Tangent bounds for a 3D quantum dot with 15 electrons (10 up, 5 down) at coupling 1

In the 3D continuum and in oscillator units, 15 electrons (10 up, 5 down) have H = Σ (pᵢ² + rᵢ²)/2 + Σ 1/rᵢⱼ, with 105 pairs. Bound the lowest energy E.

Final and intermediate bounds are rounded outwards (lower ones down, upper ones up), with their coefficients rounded in the safe direction. Gaps come from the printed bounds.

1. No repulsion. The shells hold 1, 3, 6 up and 1, 3, 1 down, with 20 quanta in all, so E ≥ 20 + 45/2 = 42.5.

2. One tangent. 1/r is convex in r², so 1/r ≥ 3/(2d) − r²/(2d³) for any d > 0, which leaves a solvable oscillator. The sum of rᵢⱼ² is the particle number times the sum of squared distances from the centre of mass, so only the relative modes soften, to a frequency Ω. Here Ω² = 1 − 15/d³ and the constant is 157.5/d. Filling shells, the relative modes give at least 41Ω. At and near the optimized d:
d = 2.7: Ω = √(1 − 15/2.7³) ≥ 0.4877 and E ≥ 3/2 + 41·0.4877 + 157.5/2.7 ≥ 79.82
d = 3: Ω = √(1 − 15/3³) ≥ 0.6666 and E ≥ 3/2 + 41·0.6666 + 157.5/3 ≥ 81.33
d = 3.7: Ω = √(1 − 15/3.7³) ≥ 0.8389 and E ≥ 3/2 + 41·0.8389 + 157.5/3.7 ≥ 78.46

3. A tangent for each kind of pair. Take d = 2.9 for the 50 ↑↓ pairs, 3.1 for the 45 ↑↑ pairs and 3 for the ten ↓↓ pairs.
The ↑ and ↓ clouds oscillate against each other at √(1 − 15/2.9³) ≥ 0.6204.
Within ↑ there are at least 57/2 quanta with zero-point motion, at √(1 − 10/3.1³ − 5/2.9³) ≥ 0.6777.
Within ↓ there are at least 11 quanta with zero-point motion, at √(1 − 5/3³ − 10/2.9³) ≥ 0.6362.
E ≥ 3/2 + (3/2)·0.6204 + (57/2)·0.6777 + 11·0.6362 + 75/2.9 + 67.5/3.1 + 15/3 ≥ 81.37.

4. Onsager's smearing. Smear each electron over a ball of radius 0.41R, which can only lower the repulsion, and add an opposite ball of charge 15 and radius R at their centre of mass. The field's energy is positive, a ball's own is 0.6Q²/radius, and the big one's potential at a distance s is at least 15(3R² − s²)/(2R³). So Σ 1/rᵢⱼ ≥ C/R − Σ rᵢⱼ²/(2R³), with C = 1.5·15² − 0.3·15²·0.41² − 0.6·15² − 0.6·15/0.41 ≥ 169.2, where step 2 had 157.5.
R = 2.9: Ω = √(1 − 15/2.9³) ≥ 0.6204 and E ≥ 3/2 + 41·0.6204 + 169.2/2.9 ≥ 85.28

5. A determinant. Fill the unit oscillator's orbitals, labelled by Cartesian quanta: (0,0,0) (1,0,0) (0,1,0) (0,0,1) (2,0,0) (1,1,0) (1,0,1) (0,2,0) (0,1,1) (0,0,2) for spin up; (0,0,0) (1,0,0) (0,1,0) (0,0,1) (1,0,1) for spin down. The pair distribution follows from the form factors ⟨a|e^(ik·r)|b⟩, quoted without e^(−x/2), where x = k²/2. Each mode contributes the Laguerre polynomial Lₙ(y) on the diagonal, and the squared modulus (m!/n!)y^(n−m)[Lₘ^(n−m)(y)]² between m < n quanta, with y half the square of that component of k.
Averaged over directions, the square of the diagonal form factors' sum is 225 − 200x + 923x²/15 − 796x³/105 + 137x⁴/420.
Exchange removes the sum of all squared moduli, 10 + 5x² − x³ + x⁴/4 (spin up) and 5 + 19x²/15 + 2x³/105 + x⁴/105 (spin down).
Halving the rest, Σ⟨e^(ik·rᵢⱼ)⟩ = (105 − 100x + 829x²/30 − 3.3x³ + x⁴/30)e^(−x). By Fourier transformation, xʲe^(−x) adds to ⟨rˢ⟩ the Gaussian's value times (−s/2)(1 − s/2)…(j − 1 − s/2).
In Σ⟨1/rᵢⱼ⟩ the powers of x count as 1, 1/2, 3/4, 15/8, … times √(2/π), which gives (105 − 50 + 20.725 − 99/16 + 7/32)·√(2/π) ≤ 55.658.
No particle can lose a quantum, so the centre of mass is in its ground state, and the relative motion has the oscillator energy 20 + 21 = 41, half of it kinetic.

6. The upper bound. Stretching only the relative coordinates by t gives ⟨H⟩ ≤ 3/2 + 41/(2t²) + 41t²/2 + 55.658/t. At t = 1.29, E ≤ 91.08.

Result: 85.28 ≤ E ≤ 91.08. Relative to the trial energy's rise above step 1, 48.58, the gaps are 20.1% (one tangent), 20.0% (tangents by spin) and 11.9% (Onsager). The trial state's pairs have an rms distance of 1.29·√(15·41/105) ≈ 3.12 and a mean 1/r of 0.411, where step 2's tangent at d = 3 credits them with 0.320.

The smearing and the same determinant at other couplings, with gaps relative to the upper bound's rise above 85/2:
Coupling 0.2: 51.892 ≤ 3/2 + 41·√(1 − 3/2.47³) + 33.84/2.47 ≤ E ≤ 3/2 + (41/2)(1.07² + 1/1.07²) + 11.1316/1.07 ≤ 53.280, a gap of 12.9%
Coupling 0.6: 69.305 ≤ 3/2 + 41·√(1 − 9/2.7³) + 101.52/2.7 ≤ E ≤ 3/2 + (41/2)(1.18² + 1/1.18²) + 33.3948/1.18 ≤ 73.068, a gap of 12.3%
Coupling 1.5: 103.78 ≤ 3/2 + 41·√(1 − 22.5/3.17³) + 253.8/3.17 ≤ E ≤ 3/2 + (41/2)(1.4² + 1/1.4²) + 83.487/1.4 ≤ 111.78, a gap of 11.5%
Coupling 2.5: 137.16 ≤ 3/2 + 41·√(1 − 37.5/3.6³) + 423/3.6 ≤ E ≤ 3/2 + (41/2)(1.6² + 1/1.6²) + 139.145/1.6 ≤ 148.96, a gap of 11.1%
Coupling 5: 208.20 ≤ 3/2 + 41·√(1 − 75/4.34³) + 846/4.34 ≤ E ≤ 3/2 + (41/2)(1.94² + 1/1.94²) + 278.29/1.94 ≤ 227.55, a gap of 10.5%